The best order of 9 unequal line charges on a ring

9 classical particles move on a circle of radius 1: 4 of kind A (charge q = 1), 2 of kind B (charge q = 2), 2 of kind C (charge q = 6) and 1 of kind D (charge q = 9). A pair at chord distance r adds −qq′ ln r. Find the order in the ground state, and enclose its energy E₀.

Bounds, including the cost of other orders, are rounded outwards (lower ones down, upper ones up), and the closest rival's energy down and its slack up. Percentages come from the printed bounds.

Clusters first. Each pair is best off diametrically opposite, which gives AA 6 × (−0.6931), AB 8 × (−1.3863), AC 8 × (−4.1589), AD 4 × (−6.2383), BB 1 × (−2.7726), BC 4 × (−8.3178), BD 2 × (−12.4766), CC 1 × (−24.9533), CD 2 × (−37.4299). So E₀ ≥ −234.29. The sum of a triple's three such pair energies has the minimum (certified as below) AAA −1.648 (×4), AAB −2.807 (×12), AAC −7.903 (×12), AAD −11.878 (×6), ABB −4.499 (×4), ABC −11.994 (×16), ABD −17.882 (×8), ACC −29.542 (×4), ACD −43.220 (×8), BBC −16.152 (×2), BBD −23.796 (×1), BCC −34.787 (×2), BCD −49.707 (×4), CCD −79.730 (×1). Each pair lies in 7 triples, and dividing the total by 7 gives E₀ ≥ −203.93. The 126 clusters of 4, divided by 21, give −182.48. The 126 clusters of 5, divided by 35, give −165.83.

In a fixed cyclic order a pair's angle θ stays between 0 and 2π, and with r = 2 sin(θ/2) its energy has a second derivative of at least (1/4)qq′. Under shifts δ with Σqδ = 0, the pairs' Taylor terms ½ × (1/4)qq′(δ − δ′)² add up to (29/8)Σqδ², as Σq = 29. So trial angles with net torques G (per radian) bound their whole order by E ≥ E_trial − Σ (2/29)G²/q. Take AACBADABC at 0, 17.4, 59.2, 108.9, 133.2, 188.7, 244.2, 268.5, 318.2 degrees. For each later particle, a row gives the distance, the pair energy and the torque on that particle, each calculated from the angles.
A₁ | 0.303, 1.195602, 3.268 | 0.988, 0.073142, 5.281 | 1.627, −0.973742, 0.715 | 1.836, −0.607322, 0.216 | 1.994, −6.212361, −0.342 | 1.694, −0.527237, −0.314 | 1.433, −0.718987, −0.974 | 0.713, 2.025639, −7.856
A₂ | 0.713, 2.025639, 7.856 | 1.433, −0.718987, 0.974 | 1.694, −0.527237, 0.314 | 1.994, −6.212361, 0.342 | 1.836, −0.607322, −0.216 | 1.627, −0.973742, −0.715 | 0.988, 0.073142, −5.281
C₃ | 0.84, 2.085268, 12.955 | 1.204, −1.112052, 3.981 | 1.809, −32.007129, 12.734 | 1.998, −4.15317, −0.131 | 1.935, −7.921149, −1.568 | 1.543, −15.620042, −14.838
B₄ | 0.421, 1.730513, 4.645 | 1.283, −4.484206, 10.764 | 1.85, −1.230108, 0.411 | 1.968, −2.708866, 0.36 | 1.935, −7.921149, −1.568
A₅ | 0.931, 0.64125, 8.553 | 1.648, −0.499716, 0.344 | 1.85, −1.230108, 0.411 | 1.998, −4.15317, −0.131
D₆ | 0.931, 0.64125, 8.553 | 1.283, −4.484206, 10.764 | 1.809, −32.007129, 12.734
A₇ | 0.421, 1.730513, 4.645 | 1.204, −1.112052, 3.981
B₈ | 0.84, 2.085268, 12.955
particle | G | slack
A₁ | 0.006 | 2.48×10⁻⁶
A₂ | −0.006 | 2.48×10⁻⁶
C₃ | 0.004 | 1.84×10⁻⁷
B₄ | 0.032 | 3.53×10⁻⁵
A₅ | −0.021 | 3.04×10⁻⁵
D₆ | 0 | 0
A₇ | 0.021 | 3.04×10⁻⁵
B₈ | −0.032 | 3.53×10⁻⁵
C₉ | −0.004 | 1.84×10⁻⁷
The rows' pair energies sum to −5.745266 − 6.940868 − 58.728274 − 14.613816 − 5.241744 − 35.850085 + 0.618461 + 2.085268. The minimum for AACBADABC is therefore in [−124.41647, −124.41632].

trial for AACBADABC | lower | upper | gap/(Σ_pairs qq′)
equal spacing | −136 | −119 | 5.0%
equilibrium rounded to 5° | −124.65 | −124.34 | 0.092%
equilibrium rounded to 1° | −124.425 | −124.411 | 0.0041%
equilibrium rounded to 0.1° | −124.41647 | −124.41632 | 4.4×10⁻⁵%
Here Σ_pairs qq′ = 338. Measured from the final upper bound, the cluster bounds leave 33%, 24%, 17% and 12%.

The closest rival, ABACACBAD, taken at 0, 23.5, 46.5, 88.3, 131.7, 175.3, 225.2, 249.5, 305, has the torques −0.002, 0.03, 0.009, −0.016, 0.024, −0.003, 0.01, −0.016, −0.035, so it can't go below its energy less its slack, −124.41095 − 0.00012 = −124.41107. Certifying all 216 orders (up to rotation and reflection) at their equilibria, in interval arithmetic, took 0.3 s. The table has the lowest 14 and the highest two.
rank | order | spacings, each to the nearest degree | E, at least
1 | AACBADABC | 17, 42, 50, 24, 56, 56, 24, 50, 42 | −124.416357
2 | ABACACBAD | 24, 23, 42, 43, 44, 50, 24, 56, 55 | −124.41098
3 | AACABDABC | 17, 42, 42, 24, 63, 56, 24, 50, 42 | −124.3985
4 | AACABCBAD | 18, 43, 42, 23, 49, 50, 24, 56, 56 | −124.3972
5 | AACBACBAD | 18, 43, 49, 23, 42, 50, 24, 56, 56 | −124.3969
6 | ABACACABD | 24, 23, 42, 43, 44, 42, 24, 63, 55 | −124.3938
7 | AACBCABAD | 18, 43, 50, 50, 42, 23, 24, 55, 56 | −124.3930
8 | AABCACBAD | 17, 23, 49, 43, 44, 50, 24, 56, 55 | −124.3841
9 | AACAACBBD | 18, 43, 42, 17, 42, 49, 30, 63, 56 | −124.3830
10 | AACACBBAD | 18, 43, 44, 43, 49, 29, 23, 55, 56 | −124.3826
11 | AAACBCBAD | 17, 17, 42, 50, 50, 50, 24, 56, 55 | −124.3815
12 | AACABDBAC | 17, 42, 42, 24, 63, 63, 24, 42, 42 | −124.3805
13 | AACABCABD | 18, 43, 42, 23, 49, 42, 24, 63, 56 | −124.3791
14 | AACBACABD | 18, 43, 49, 23, 42, 42, 24, 63, 56 | −124.3787
215 | AAAABBCDC | 16, 15, 15, 20, 28, 49, 89, 89, 41 | −123.33
216 | AAAABCDCB | 15, 14, 15, 21, 48, 89, 89, 48, 21 | −123.27
The first equilibrium's energy is at most −124.416356. So −124.416357 ≤ E₀ ≤ −124.416356, and the ground state is AACBADABC. Any inequivalent order costs at least 0.0053 more, about 0.0016% of Σ_pairs qq′.